Casimir bounds for Cu₄Ni₄ as an 8-site fragment of the triangular lattice

Sites 1, 3, 6, 8 are Cu²⁺ (s = 1/2); sites 2, 4, 5, 7 are Ni²⁺ (s = 1). H = Σ J Sᵢ·Sⱼ over 9 bonds (model values, cm⁻¹):
J = 60 on 1–4, 2–3, 3–4, 5–6, 5–8, 6–7
J = 10 on 1–3, 6–8
J = 4 on 4–5
Bound E₀, the lowest of its 1296 energies, by splitting H into solvable pieces.

Bounds are rounded outwards (lower ones down, upper ones up). Gaps, the slack and its shares come from the printed numbers.

If H is a sum of pieces, E₀ is at least the sum of their lowest eigenvalues. S(A) sums the spins on the sites A, so S(A)² = Σ s(s+1) + 2Σ Sᵢ·Sⱼ. Two such spins of sizes a and b, coupled to c (written a ⊗ b → c), have S(A)·S(B) = [c(c+1) − a(a+1) − b(b+1)]/2. Images are under (1 8)(2 7)(3 6)(4 5).

Minimizing each bond, E₀ ≥ −2×10×(1/2)×(1/2 + 1) − 6×60×(1/2)×(1 + 1) − 4×1×(1 + 1) = −383. That would need S₃·S(1,2,4) = −0.75 − 2×1 = −2.75, below its minimum −1.75.

A star is a site with some of its neighbours. A linear program shares the couplings among stars:
  10 S₁·S(3,4) ≥ −10×(1/2)×(3/2 + 1) = −12.5; likewise S₈·S(5,6)
  60 S₃·S(2,4) ≥ −60×(1/2)×(2 + 1) = −90; likewise S₆·S(5,7)
  2 S₄·S(1,5) ≥ −2×1×(3/2 + 1) = −5; likewise S₅·S(4,8)
  48 S₁·S₄ ≥ −48×(1/2)×(1 + 1) = −48; likewise S₅·S₈
Pairs in several pieces get their full J: 48 + 10 + 2 = 60 on 1–4; 2×2 = 4 on 4–5 (and pairs equivalent by symmetry). So E₀ ≥ −2×12.5 − 2×90 − 2×5 − 2×48 = −311. Triangles such as S(1,3,4)² gain nothing.

S(A)², S(B)² and S(A)·S(B) commute, so mixed pieces are solvable too, bonded or not:
  10 S₃·S(1,2,4) + S(1,2,4)² is least at 1/2 ⊗ 5/2 → 2: 10×(−1.75) + 8.75 = −8.75 [2 images]
  2 S₄·S(1,3,5) ≥ −2×1×(2 + 1) = −6; likewise S₅·S(4,6,8)
  −2 S₂·S(1,4) + 28 S(1,4)² is least at 1 ⊗ 1/2 → 3/2: −2×0.5 + 28×0.75 = 20 [2 images]
  48 S₃·S(2,4) ≥ −48×(1/2)×(2 + 1) = −72; likewise S₆·S(5,7)
  2 S₂·S₃ ≥ −2×(1/2)×(1 + 1) = −2; likewise S₆·S₇
Pairs in several pieces get their full J: 2 − 2 = 0 on 1–2, 2–4; 56 + 2×2 = 60 on 1–4; 48 + 10 + 2 = 60 on 2–3, 3–4; 2×2 = 4 on 4–5 (and pairs equivalent by symmetry). Subtract the squares' s(s+1) terms, 58×0.75 + 60×2 = 163.5. So E₀ ≥ −2×8.75 − 2×6 + 2×20 − 2×72 − 2×2 − 163.5 = −301.

Any state's mean energy bounds E₀ from above. A collinear state with 2, 4, 6, 8 down frustrates 1–3, 6–8 and gives −6×30 − 4 + 2×2.5 = −179. In a coupled state Sᵢ acts as gᵢS(A) (projection theorem), with g = 1 at first. Joining A to B adds the energy K times the product S(A)·S(B), where K = Σ J gᵢgⱼ over the bonds between them:
  S₁ with S₄, 1/2 ⊗ 1 → 1/2: product (0.75 − 0.75 − 2)/2 = −1, K = 60, energy −60; g scales by (0.75 − 1)/0.75 = −1/3 and 4/3.
  S₅ with S₈, 1 ⊗ 1/2 → 1/2: product (0.75 − 2 − 0.75)/2 = −1, K = 60, energy −60; g scales by (2 − 1)/0.75 = 4/3 and −1/3.
  S(5,8) with S₇, 1/2 ⊗ 1 → 3/2: product (3.75 − 0.75 − 2)/2 = 0.5, K = 0, energy 0; g scales by (0.75 + 0.5)/3.75 = 1/3 and 2/3.
  S(5,7,8) with S₆, 3/2 ⊗ 1/2 → 1: product (2 − 3.75 − 0.75)/2 = −1.25, K = 60×(4/9) + 60×(2/3) + 10×(−1/9) = 590/9, energy −1475/18; g scales by (3.75 − 1.25)/2 = 5/4 and −1/4.
  S₃ with S(5,6,7,8), 1/2 ⊗ 1 → 3/2: product (3.75 − 0.75 − 2)/2 = 0.5, K = 0, energy 0; g scales by (0.75 + 0.5)/3.75 = 1/3 and 2/3.
  S₂ with S(3,5,6,7,8), 1 ⊗ 3/2 → 1/2: product (0.75 − 2 − 3.75)/2 = −2.5, K = 60×(1/3) = 20, energy −50; g scales by (2 − 2.5)/0.75 = −2/3 and 5/3.
  S(1,4) with S(2,3,5,6,7,8), 1/2 ⊗ 1/2 → 0: product (0 − 0.75 − 0.75)/2 = −0.75, K = 10×(−1/3)×(5/9) + 60×(5/9)×(4/3) + 4×(50/81)×(4/3) = 11150/243, energy −5575/162.
So E₀ ≤ −2×60 − 1475/18 − 50 − 5575/162 = −23195/81, with S = 0.

method | certified E₀ | relative gap to −290.23
9 bonds | ≥ −383.00 | 32%
+ 18 stars | ≥ −311.00 | 7.2%
+ 2 triangles | ≥ −311.00 | 7.2%
10 pieces as above | ≥ −301.00 | 3.7%
SDP, ⟨O†O⟩ ≥ 0 for O linear in the spins (16 moments, <0.1 s) | ≥ −433.91 | 50%
SDP, O quadratic (176 moments, <0.1 s) | ≥ −290.42 | 0.065%
collinear | ≤ −179.00 | 38%
coupled | ≤ −286.35 | 1.3%
diagonalization (blocks ≤ 76, <0.1 s) | −290.24 to −290.23 | 0

Uncertified ⟨Sᵢ·Sⱼ⟩, averaged over images, in the ground state (coupled state in brackets): 0.200 (0.139) on 1–3, −0.981 (−1.000) on 1–4, −0.781 (−0.833) on 2–3, −0.665 (−0.556) on 3–4, −0.732 (−0.617) on 4–5. The last split's slack, −290.23 + 301 = 10.77, divides among its pieces by how far their means in that state (from unrounded correlations) exceed their minima:
piece | mean | minimum | share with images
48 S₃·S(2,4) | −69.43 | −72 | 48%
2 S₄·S(1,3,5) | −4.76 | −6 | 23%
−2 S₂·S(1,4) + 28 S(1,4)² | 21.1 | 20 | 20%
2 S₂·S₃ | −1.56 | −2 | 8%
10 S₃·S(1,2,4) + S(1,2,4)² | −8.719 | −8.75 | 1%

Diagonalization finds S = 0 for the ground state. It puts other total spins, led by 1, above −289.10, so at least 1.13 cm⁻¹ higher.